An electron and a repulsive charge in a hard sphere with a magnetic field

In atomic units and without spin, H = ½(p + A)² + 1/r, with A = 2(−y, x, 0), in the continuum ball r < 2, with ψ = 0 at its wall. Enclose E, the lowest level with L_z = −1 and odd parity in z. Levels are counted within that sector.

Bounds are rounded outwards (lower ones and floors down, upper ones up). Gaps come from the printed numbers.

Split off U = 2(x² + y²), which is at least 0 in the ball. The rest, including 2L_z, separates, and local energies bound its first levels:
level | orbital | at least
1 | 3d | 2.961
2 | 5g | 7.087
3 | 4d | 9.351

Try f = r²(2 − r)Y(2, −1), where Y(ℓ, m) are normalized spherical harmonics with Condon–Shortley signs.
  (x² + y²)Y(2, −1) = r²[(4/7)Y(2, −1) − (2√6/21)Y(4, −1)], and ⟨r²⟩ = 112/55.
With ⟨½p²⟩ = 9/2 and ⟨1/r⟩ = 3/4, E ≤ 4.5 + 0.75 − 2 + 128/55 ≤ 5.578, and the variance is 12.20. Temple's bound E ≥ ⟨H⟩ − variance/(ρ − ⟨H⟩) needs a floor ρ under level 2 but above ⟨H⟩, and 7.087 is one.

To raise it, replace U by sU, so that every level rises with s. A floor ρ for one level then stays valid at larger s. There, each negative root of (H − ρ)v = μ(H − ρ)²v in a basis gives a floor ρ + 1/μ for one of the levels below (Lehmann). With 56 polynomials, and each s chosen beforehand from their Ritz values:
s | floor used | new floors, from level 1 | seconds, given the matrices
1 | 9.351 for level 3 | 4.762, 9.066 | 0.002
With ρ = 9.066 as the floor for level 2, the single function f gives E ≥ 5.5773 − 12.20/3.489 ≥ 2.0. Four orthogonal functions, each normalized, do better:
function | row of H | row of H² | coefficient
r²(2 − r)Y(2, −1) | 5.57727, 2.28967, −1.01142, 0 | 43.3017, 68.4708, −18.5957, −8.2900 | 30
r²(2 − r)(r − 7/5)Y(2, −1) | 2.28967, 13.02729, −0.62744, −0.77554 | 68.4708, 287.0021, −22.6506, −37.3652 | −7
r⁴(2 − r)Y(4, −1) | −1.01142, −0.62744, 11.01224, 4.94161 | −18.5957, −22.6506, 183.9936, 307.1925 | 4
r⁴(2 − r)(r − 11/7)Y(4, −1) | 0, −0.77554, 4.94161, 23.38890 | −8.2900, −37.3652, 307.1925, 1098.5273 | −1
That mixture has ⟨H⟩ ≈ 4637.80895/966 ≈ 4.801044, ⟨H²⟩ ≈ 22641.5346/966 ≈ 23.43844 and variance 0.38842, so 4.709 ≤ E ≤ 4.802.

Lehmann's lower bound is Temple's for the best mixture. Here it and Ritz's upper bound use polynomials in r, x, y and z that vanish at the wall, and Δ ≈ 4.30 is the distance to level 2.
degree | functions | Lehmann from 7.087 | Lehmann from 9.066 | Ritz | gap/Δ | seconds, given the matrices
3 | 1 | −2.6 | 2.0 | 5.6 | 0.84 | 0.003
4 | 2 | 4.45 | 4.68 | 4.93 | 0.058 | 0.003
5 | 4 | 4.51 | 4.70 | 4.83 | 0.030 | 0.003
6 | 6 | 4.737 | 4.7583 | 4.7674 | 0.0021 | 0.003
7 | 9 | 4.751 | 4.7619 | 4.7642 | 5.3e-4 | 0.004
9 | 16 | 4.76251 | 4.762679 | 4.762700 | 4.9e-6 | 0.003
11 | 25 | 4.7626851 | 4.76268573 | 4.76268619 | 1.1e-7 | 0.004

The best function has ⟨x² + y²⟩ ≈ 0.791 (f has 1.16), and its largest weights are 0.9648 on Y(2, −1), 0.0348 on Y(4, −1), 3.9e-4 on Y(6, −1) and 1.9e-6 on Y(8, −1) (uncertified).

Scaling the applied field:
factor | steps in s | level 2's floor before | after | lower | upper
0.1 | 0 | 8.887 | 8.887 | 4.78229 | 4.78230
0.3 | 0 | 8.487 | 8.487 | 4.54444 | 4.54445
0.7 | 1 | 7.687 | 8.717 | 4.50342 | 4.50343
1 | 1 | 7.087 | 9.066 | 4.76268 | 4.76269
1.3 | 2 | 6.487 | 9.541 | 5.17461 | 5.17462